Temple and Schur bounds for Fe₄ as a cubane

All 4 sites are Fe³⁺ (s = 5/2). H = Σ J Sᵢ·Sⱼ over 6 bonds (model values, cm⁻¹):
J = 60 on 3–4
J = 55 on 1–4
J = 50 on 1–2, 1–3, 2–3, 2–4
Bound E(S), the lowest energy of total spin S, and find the ground state's spin.

Bounds are rounded outwards (lower ones down, upper ones up), and the squared elements w and the terms of Schur's sum are rounded up. Errors and differences come from the printed numbers.

With S(…) summing spins, H is H₀ = 50 S₁·S₃ + 55 S(1,3)·S₄ + 50 S(1,3,4)·S₂ plus V = 5 S₃·S₄. If S(1,3) and S(1,3,4) have spins a and b, H₀ has Kambe's levels ε = −2.5 a(a+1) + 2.5 b(b+1) + 25 S(S+1) − 896.875. Also 5 S₃·S₄ ≥ −5×(5/2)×(5/2 + 1) = −43.75.

By Weyl, a sector's nth level is at least its nth ε − 43.75; ρ is this bound for n = 2. Its first Kambe state has ⟨H⟩ = η ≥ E, where each bond of V adds J × projection factors × the dot product of the groups it joins. V's squared elements w to other states follow from 6j symbols, and only nonzero ones are listed. Temple gives E ≥ η − Σw/(ρ − η) if η < ρ. The Schur complement gives E ≥ L if L < ρ and Σ w/(ε − 43.75 − L) ≤ η − L.

S = 0, 6 multiplets: (a, b) = (5, 5/2) at ε = −950, (4, 5/2) at −925, (3, 5/2) at −905, (2, 5/2) at −890, …
  η = −950 + 5×(1/2)×(−15) = −987.5, and ρ = −968.75.
  To (4, 5/2) at −925: w = 5²×275/144 < 47.75
  Temple: E ≥ −987.5 − 47.75/18.75 ≥ −990.05.
  Schur: L = −989.78 works, as 47.75/21.03 ≤ 2.271 ≤ 2.28.

S = 1, 15 multiplets: (a, b) = (5, 5/2) at ε = −900, (4, 3/2) at −887.5, (5, 7/2) at −882.5, (4, 5/2) at −875, …
  η = −900 + 5×(1/2)×(−15) = −937.5, and ρ = −931.25.
  To (4, 5/2) at −875: w = 5²×275/144 < 47.75
  Temple: E ≥ −937.5 − 47.75/6.25 ≥ −945.14, worse than Weyl's −943.75.
  Schur: L = −939.78 works, as 47.75/21.03 ≤ 2.271 ≤ 2.28.

Diagonalization certifies −988.81210 ≤ E(0) ≤ −988.81209. Errors from that upper end, relative to η − E ≈ −987.5 + 988.81209 = 1.31209, with Schur and Ritz keeping the lowest Kambe states exactly:
  Weyl: ≥ −993.75 (376%)
  Temple: ≥ −990.05 (94%)
  1 state: ≥ −989.78 (74%), ≤ −987.5 (100%)
  2 states: ≥ −988.868 (4.3%), ≤ −988.732 (6.1%)
  3 states: ≥ −988.8147 (0.20%), ≤ −988.8079 (0.32%)
  5 states: ≥ −988.81211 (<0.01%), ≤ −988.81208 (<0.01%)
Second-order perturbation theory, −987.5 − 47.75/25 ≈ −989.41, is too low by 46% of η − E.

For other spins Weyl gives E(2) ≥ −843.75 from (5, 5/2), E(3) ≥ −693.75 from (5, 5/2), E(4) ≥ −493.75 from (5, 5/2), and no less for the rest. So S = 0 is lowest, by between −939.78 + 988.81209 = 49.03209 and −937.5 + 988.8121 = 51.3121 cm⁻¹.